A characteristic polynomial for the Bose–Hubbard model on a square

The bonds ⟨ij⟩ are 1–2, 1–4, 2–3, 3–4. N bosons have H = −Σ t(bᵢ†bⱼ + bⱼ†bᵢ) + Σ U nᵢ(nᵢ − 1)/2. Enclose the lowest eigenvalue E₀ for
  (a) N = 2; t = 2; U = 1
  (b) N = 2; t = 1; U = 20
  (c) N = 2; t = 3; U = 8
  (d) N = 2; t = 1; U = 8

Bounds are rounded outwards (lower ones down, upper ones up). Percentages come from the rounded numbers as printed.

(a) Use the symmetric wavefunction ψ of the N positions, labelled by the sites' occupations. A hop from a site with n bosons then carries a factor n. No off-diagonal element is positive, so by Perron–Frobenius some ground state is nonnegative and has every symmetry. Up to the site permutations (1 2 3 4) and (1 3), the amplitudes (with their weights) are ψ₁ on 2000 (4), ψ₂ on 1100 (8), ψ₃ on 1010 (4). The weight w counts the configurations that share an amplitude, times N!/Π nᵢ!. H is symmetric for the squared norm Σ wψ², and ⟨H⟩ = Σ wψ(Hψ)/Σ wψ². On the amplitudes, H acts as
  (Hψ)₁ = ψ₁ − 8ψ₂
  (Hψ)₂ = −4ψ₁ − 4ψ₃
  (Hψ)₃ = −8ψ₂
The sums of the principal minors, size by size, are 1; −32 − 32 = −64; −32. So q(x) = det(x − H) = x³ − x² − 64x + 32.

Expand about a whole number just below the spectrum: q(−8 + u) = u³ − 25u² + 144u − 32. The roots u are real because H is Hermitian, and positive because the signs alternate. With cₖ the coefficient of uᵏ, Σ 1/u = −c₁/c₀ and Σ 1/u² = (c₁² − 2c₀c₂)/c₀², and each sum exceeds the term of the lowest root. Σ 1/u = 9/2 gives E₀ ≥ −7.7778 (Newton's step), and Σ 1/u² = (144² − 2·32·25)/32² gives E₀ ≥ −8 + 32/√19136 ≥ −7.7687. The quotient of the sums is a weighted mean of the roots, so E₀ ≤ −8 + 144·32/19136 ≤ −7.7591. The trial state ψ = (6, 7, 7) has Hψ = (−50, −52, −56) and ⟨H⟩ = (−1200 − 2912 − 1568)/(144 + 392 + 196) = −1420/183 ≤ −7.7595.

Hence −7.7687 ≤ E₀ ≤ −7.7595, a gap of 0.12% of the trial energy's depth below the best unsymmetrized configuration (at 0). Numerically (uncertified) E₀ ≈ −7.76856, so the upper bound has 98% of the slack.

(b) Now
  (Hψ)₁ = 20ψ₁ − 4ψ₂
  (Hψ)₂ = −2ψ₁ − 2ψ₃
  (Hψ)₃ = −4ψ₂
The minors add to 20; −8 − 8 = −16; −160. So q(x) = x³ − 20x² − 16x + 160.

Now q(−4 + u) = u³ − 32u² + 192u − 160. Σ 1/u = 6/5 gives E₀ ≥ −3.1667, and Σ 1/u² = (192² − 2·160·32)/160² gives E₀ ≥ −4 + 160/√26624 ≥ −3.0195. Their quotient gives E₀ ≤ −4 + 192·160/26624 ≤ −2.8461. The trial state ψ = (1, 6, 8) has Hψ = (−4, −18, −24) and ⟨H⟩ = (−16 − 864 − 768)/(4 + 288 + 256) = −412/137 ≤ −3.0072.

Hence −3.0195 ≤ E₀ ≤ −3.0072, a gap of 0.41% of the trial energy's depth below the best unsymmetrized configuration (at 0). Numerically E₀ ≈ −3.0076, so the lower bound has 97% of the slack.

(c) Now
  (Hψ)₁ = 8ψ₁ − 12ψ₂
  (Hψ)₂ = −6ψ₁ − 6ψ₃
  (Hψ)₃ = −12ψ₂
The minors add to 8; −72 − 72 = −144; −576. So q(x) = x³ − 8x² − 144x + 576.

Now q(−11 + u) = u³ − 41u² + 395u − 139. Σ 1/u = 395/139 gives E₀ ≥ −10.6482, and Σ 1/u² = (395² − 2·139·41)/139² gives E₀ ≥ −11 + 139/√144627 ≥ −10.6345. Their quotient gives E₀ ≤ −11 + 395·139/144627 ≤ −10.6203. The trial state ψ = (4, 6, 7) has Hψ = (−40, −66, −72) and ⟨H⟩ = (−640 − 3168 − 2016)/(64 + 288 + 196) = −1456/137 ≤ −10.6277.

Hence −10.6345 ≤ E₀ ≤ −10.6277, a gap of 0.064% of the trial energy's depth below the best unsymmetrized configuration (at 0). Numerically E₀ ≈ −10.63435, so the upper bound has 98% of the slack.

(d) Now
  (Hψ)₁ = 8ψ₁ − 4ψ₂
  (Hψ)₂ = −2ψ₁ − 2ψ₃
  (Hψ)₃ = −4ψ₂
The minors add to 8; −8 − 8 = −16; −64. So q(x) = x³ − 8x² − 16x + 64.

Now q(−4 + u) = u³ − 20u² + 96u − 64. Σ 1/u = 3/2 gives E₀ ≥ −3.3334, and Σ 1/u² = (96² − 2·64·20)/64² gives E₀ ≥ −4 + 64/√6656 ≥ −3.2156. Their quotient gives E₀ ≤ −4 + 96·64/6656 ≤ −3.0769. The trial state ψ = (3, 8, 10) has Hψ = (−8, −26, −32) and ⟨H⟩ = (−96 − 1664 − 1280)/(36 + 512 + 400) = −760/237 ≤ −3.2067.

Hence −3.2156 ≤ E₀ ≤ −3.2067, a gap of 0.28% of the trial energy's depth below the best unsymmetrized configuration (at 0). Numerically E₀ ≈ −3.20775, so the lower bound has 88% of the slack.